Slowest relaxation of collisions that conserve two charges

N particles react by
A + C ⇌ 2B, k = 3 forward, 2 back
A + E ⇌ B + D, k = 3 forward, 1 back
A + F ⇌ B + E, k = 3 forward, 2 back
A + F ⇌ C + D, k = 3 forward, 1 back
B + E ⇌ C + D, k = 2 forward, 1 back
B + F ⇌ C + E, k = 1 forward, 1 back
D + F ⇌ 2E, k = 1 forward, 2 back
at rates k·nn′/N, or k·n(n − 1)/N for like reactants. Bound the master equation's least nonzero decay rate Δ, over all compositions, as N → ∞.

All bounds are rounded outwards (lower ones down, upper ones up).

Write dp/dt = −Hp/N. Detailed balance holds at A:B:C:D:E:F = 2:3:3:2:1:1, so H is similar to a sum of positive terms hᵢⱼ, one for each pair of particles. It conserves n(B) + 2n(C) − 2n(D) − n(E) and n(B) + 2n(C) − n(D) + n(F). Two particles: H = [[3,−4], [−3,4]] on AC,BB; H = [[3,−1], [−3,1]] on AE,BD; H = [[6,−2,−1], [−3,4,−1], [−3,−2,2]] on AF,BE,CD; H = [[1,−1], [−1,1]] on BF,CE; H = [[1,−4], [−1,4]] on DF,EE; and H = 0 on any other pair. So a pair term has norm at most 7.733.

Upper bounds. The fractions obey a′ = −3ac − 3ae − 6af + 2b² + bd + 2be + cd, b′ = 6ac + 3ae + 3af − 4b² − bd − 4be − bf + cd + ce, c′ = −3ac + 3af + 2b² + 2be + bf − 2cd − ce, d′ = 3ae + 3af − bd + 2be − 2cd − df + 2e², e′ = −3ae + 3af + bd − 4be + bf + cd − ce + 2df − 4e², f′ = −6af + 2be − bf + cd + ce − df + 2e². Near an equilibrium, linear observables are eigenfunctions up to an error of order 1/√N, so each nonzero eigenvalue x of the linearized dynamics is at least Δ. Among the species present, its matrix is minus the Jacobian. For absent species it is instead minus the rate matrix of one such particle in that background, which counts as lost when a reaction leaves two of them. A search for equilibria with low x gave these examples. By composition A:B:C:D:E:F,
0:0:1:0:0:0 has [[3,0,0,0,0,0], [0,0,0,0,0,0], [0,0,0,0,0,0], [0,0,0,2,0,0], [0,0,0,0,1,0], [0,0,0,0,0,0]], x³(x − 1)(x − 2)(x − 3) = 0, so Δ ≤ 1.
0:0:0:1:0:0 has [[0,0,0,0,0,0], [0,1,0,0,0,0], [0,0,2,0,0,0], [0,0,0,0,0,0], [0,0,0,0,0,0], [0,0,0,0,0,1]], x³(x − 1)²(x − 2) = 0, so Δ ≤ 1.
0:0:0:0:0:1 has [[6,0,0,0,0,0], [0,1,0,0,0,0], [0,0,0,0,0,0], [0,0,0,1,0,0], [0,0,0,0,0,0], [0,0,0,0,0,0]], x³(x − 1)²(x − 6) = 0, so Δ ≤ 1.
0:0:1:0:0:1 has [[9,0,0,−1,0,0], [0,1,0,0,−1,0], [0,0,0,0,0,0], [−3,0,0,3,0,0], [0,−1,0,0,1,0], [0,0,0,0,0,0]]/2, x³(x − 1)(x² − 6x + 6) = 0, so Δ ≤ 1.
1:9:54:0:0:0 has [[162,−36,3,0,0,0], [−324,72,−6,0,0,0], [162,−36,3,0,0,0], [0,0,0,117,−21,−3], [0,0,0,−63,93,−12], [0,0,0,−54,−72,15]]/64, x³(64x − 237)(2048x² − 7200x + 5841) = 0, so Δ ≤ 1.271.
16:192:1536:1:4:32 has [[4812,−777,47,−1728,−336,96], [−9324,1585,−101,−1344,−816,144], [4512,−808,54,3072,1152,−240], [−108,−7,2,3296,−448,−47], [−84,−17,3,−1792,2384,−242], [192,24,−5,−1504,−1936,289]]/1781, so Δ ≤ 1.216.

Lower bounds. H² sums products of pair terms that coincide (≥ 0), share one particle (T) or are disjoint (R ≥ 0). If T + tR ≥ κH for n particles and some fixed t, averaging over the n-subsets of N particles gives T + tR(n − 3)/(N − 3) ≥ κH(N − 2)/(n − 2). For large N the left side is at most H², so Δ ≥ κ/(n − 2). For n = 3, κ is the least generalized eigenvalue away from the zero mode. On the classes of connected states on which H acts, leaving out repeated spectra:
AAC,ABB: H = [[6,−4], [−6,4]], T = [[18,−12], [−18,12]], κ = 3
AAF,ABE,ACD,BBD: H = [[12,−2,−1,0], [−6,7,−1,−2], [−6,−2,5,−4], [0,−3,−3,6]], T = [[72,−18,−9,8], [−54,33,3,−14], [−54,6,15,−12], [36,−21,−9,18]], (κ − 3)(5κ² − 44κ + 59) = 0, κ = (22 − 3√21)/5
ABC,BBB: H = [[3,−12], [−3,12]], T = [[24,−96], [−24,96]], κ = 8
ABF,ACE,BBE,BCD: H = [[7,−1,−4,−1], [−1,7,−4,−1], [−3,−3,12,−1], [−3,−3,−4,3]], T = [[18,3,−32,1], [3,30,−40,−1], [−24,−30,96,−6], [3,−3,−24,6]], 32κ³ − 396κ² + 1227κ − 1008 = 0, κ = 1.334
ACF,BBF,BCE,CCD: H = [[9,−4,−2,−2], [−3,6,−1,0], [−3,−2,5,−2], [−3,0,−2,4]], T = [[39,−28,−2,−10], [−21,18,−3,8], [−3,−6,11,−6], [−15,16,−6,8]], 11κ³ − 81κ² + 121κ + 5 = 0, κ = −0.04023
ADE,BDD: H = [[3,−2], [−3,2]], T = [[3,−2], [−3,2]], κ = 1
ADF,AEE,BDE,CDD: H = [[7,−4,−2,−2], [−1,10,−1,0], [−3,−6,5,−2], [−3,0,−2,4]], T = [[15,−36,2,−6], [−9,66,−9,4], [3,−54,13,−6], [−9,24,−6,8]], 17κ³ − 169κ² + 379κ − 243 = 0, κ = 1.253
AEF,BDF,BEE,CDE: H = [[9,−1,−4,−1], [−3,3,−4,−1], [−3,−1,12,−1], [−3,−1,−4,3]], T = [[42,−3,−40,−1], [−9,6,−24,3], [−30,−6,96,−8], [−3,3,−32,6]], 16κ³ − 200κ² + 609κ − 336 = 0, κ = 0.7063
AFF,BEF,CDF,CEE: H = [[12,−2,−1,0], [−6,5,−1,−2], [−6,−2,3,−4], [0,−1,−1,6]], T = [[72,−14,−7,8], [−42,15,3,−14], [−42,6,7,−12], [12,−7,−3,18]], 11κ³ − 113κ² + 305κ − 211 = 0, κ = 1.075
That proves nothing.
For n = 4, t = 1, κ is the least generalized eigenvalue away from the zero mode. On the worst classes of connected states on which H acts, leaving out repeated spectra:
ACCF,BBCF,BCCE,CCCD: H = [[12,−4,−2,−3], [−6,6,−2,0], [−3,−2,6,−3], [−3,0,−2,6]], T + R = [[96,−40,−4,−30], [−60,32,−8,24], [−6,−8,24,−18], [−30,16,−12,24]], 13κ³ − 180κ² + 628κ − 448 = 0, κ = 0.9585
ACFF,BBFF,BCEF,CCDF,CCEE: H = [[15,−4,−2,−2,0], [−3,8,−1,0,0], [−6,−4,6,−2,−4], [−6,0,−2,5,−4], [0,0,−1,−1,8]], T + R = [[150,−56,−16,−24,16], [−42,44,−6,8,4], [−48,−24,32,0,−40], [−72,32,0,22,−24], [12,4,−10,−6,44]], 65κ⁴ − 1466κ³ + 10968κ² − 31736κ + 29392 = 0, κ = 1.787
ADDE,BDDD: H = [[3,−3], [−3,3]], T + R = [[6,−6], [−6,6]], κ = 2
AFFF,BEFF,CDFF,CEEF: H = [[18,−2,−1,0], [−9,6,−1,−2], [−9,−2,4,−4], [0,−2,−2,6]], T + R = [[216,−28,−14,8], [−126,32,6,−16], [−126,12,16,−16], [36,−16,−8,24]], (κ − 4)(13κ² − 188κ + 340) = 0, κ = (94 − 8√69)/13
So Δ ≥ 0.479.

Lower bounds on Δ as n grows. Knabe's version uses only the n-particle gap ε and the pair term's norm, and the other columns are κ/(n − 2):
n | largest matrix | gap ε of H ≥ | Knabe (ε − 7.733)/(n − 2) | t = 0 | t = 1 | t = 100 | seconds
3 | 4 | 3 | none | fails (≈ −0.040) | fails (≈ −0.040) | fails (≈ −0.040) | 0.06
4 | 8 | 4 | none | 0.479 | 0.479 | 0.479 | 0.2
5 | 10 | 5 | none | 0.701 | 0.701 | 0.701 | 0.3
7 | 20 | 7 | none | 0.897 | 0.897 | 0.897 | 0.8
10 | 47 | 10 | 0.283 | 1 | 1 | 1 | 3

So Δ = 1 exactly. A worst state (uncertified) at n = 10, t = 100 has mean composition ≈0:9:81:3:5:2%, against 0:0:100:0:0:0% for the nearest tied best equilibrium above.